Closed-walk bounds for the Kitaev model on the simplex-decorated martini lattice, K = (2, 2, 3, 1, 2)

Spins 1/2, with their three Pauli matrices Γ, sit on the infinite martini lattice with every site replaced by a fully connected group of sites, one for each of its bonds. Its 2D cell has twelve sites (A1 to A3, B1 to B6, C1 to C3), and C2(0,−1) is C2 shifted by (0,−1) cells. Each cell's 18 bonds form five symmetry classes:
class 1, K₁ = 2: A1–B1, A1–B3, A2–B2, A2–B4, A3–B5, A3–B6 (making three-site paths)
class 2, K₂ = 2: B1–B3, B2–B4, B5–B6 (making dimers)
class 3, K₃ = 3: C1–C2, C1–C3, C2–C3 (making triangles)
class 4, K₄ = 1: B1–B2, B3–B5, B4–B6 (making dimers)
class 5, K₅ = 2: A1–C2(0,−1), A2–C1, A3–C3(−1,0) (making dimers)
A site uses a different Γ for each of its bonds in H = Σ K ΓᵢΓⱼ. Bound the ground-state energy per site, e, without assuming a flux sector.

Bounds are rounded outwards (lower ones down, upper ones up), and any percentage after “over” down. Gaps come from the printed bounds.

Kitaev's mapping turns H into free Majorana fermions with conserved bond signs uᵢⱼ = −uⱼᵢ = ±1. For the best signs, e = −⟨|ε|⟩/2, averaged over the eigenvalues ε of Mᵢⱼ = iKuᵢⱼ. Row sums show |ε| ≤ 8. The moments μₙ = ⟨εⁿ⟩ count closed walks, and odd loops cancel against their reverses. Let w₁, w₂ be the mean product of iu around these loops, from −1 (π flux) to 1:
w₁: B1–B2–B4–B6–B5–B3, one hexagon a cell
w₂: A1–B1–B2–B4–B6–A3–B5–B3, three octagons a cell
With ΣK² = 12 at A1, 9 at B1 and 22 at C1,
  μ₂ = 13
  μ₄ = 322
  μ₆ = 9835 + 8w₁
  μ₈ = 333246 + 416w₁ + 128w₂
  μ₁₀ = 11847903 + 14960w₁ + 7520w₂

Cauchy–Schwarz gives e ≥ −√μ₂/2 ≥ −1.8028. An even polynomial that touches t = |ε| from above at 2 and 6 uses more:
  10944 + 3760t² − 92t⁴ + t⁶ − 12288t = (t − 2)²(t − 6)²(76 + 16t + t²) ≥ 0.
Averaging gives 12288⟨|ε|⟩ ≤ 40035 + 8w₁, which is at most 40043, at w₁ = 1. So e ≥ −40043/24576 > −1.6294.

For a trial sector, take u = 1 along each bond as listed, but −1 on A1–B3 and A3–B5, repeated in every cell. Then w₁ = 1 and w₂ = −1, and this sector has μ₄ = 322 and μ₆ = 9843. Hölder's inequality gives e ≤ −√(μ₂³/μ₄)/2 ≤ −1.3060, and polynomials under |ε| of degree 8, 12, 16, 20 and 60 give −1.4543, −1.4886, −1.5091, −1.5184 and −1.5381. An uncertified band sum is −1.5385.

Any even polynomial above |ε| on [0, 8] bounds e from below once every loop is given its worst flux. A linear program picks one of each degree, and Sturm's theorem checks it. The last two columns describe the uncertified optimum, and like the gap they use the loop relations.
degree | loop types | e ≥ | with loop relations | relative gap to −1.5381 | touches at t | w₁, w₂
2 | 0 | −1.8028 | −1.8028 | 17% | 3.6 | –
4 | 0 | −1.7156 | −1.7156 | 12% | 3.2, 8.0 | –
6 | 1 | −1.6232 | −1.6232 | 5.5% | 2.2, 5.7 | 1
8 | 2 | −1.6099 | −1.6099 | 4.7% | 2.0, 5.4, 8.0 | 1, −1
10 | 2 | −1.5617 | −1.5617 | 1.5% | 1.1, 3.8, 6.1 | 1, −1
12 | 2 | −1.5593 | −1.5593 | 1.4% | 1.1, 3.8, 6.0, 8.0 | 1, −1
14 | 3 | −1.5474 | −1.5474 | 0.60% | 0.8, 3.1, 4.1, 6.1 | 1, −1
16 | 3 | −1.5468 | −1.5467 | 0.56% | 0.8, 3.0, 4.1, 6.1, 8.0 | 1, −1
18 | 4 | −1.5454 | −1.5453 | 0.47% | 0.8, 2.8, 3.9, 4.5, 6.1 | 1, −1
20 | 13 | −1.5449 | −1.5448 | 0.44% | 0.8, 2.7, 3.7, 4.3, 6.1 | 1, −1
The 33 loop relations at degree 20 are the linear inequalities that follow when two loops' signs fix that of a third.

The best lower bound is the table's entry for degree 20 with loop relations, from a separate polynomial that isn't printed. So −1.5448 ≤ e ≤ −1.5381. At degree 20 with the loop relations, w₂ ≥ 0.65 would force e ≥ −1.5379, so over 17% of those octagons have π flux. The 0.0067 between the bounds is too wide for this energy argument to fix the sign of w₁ or w₂.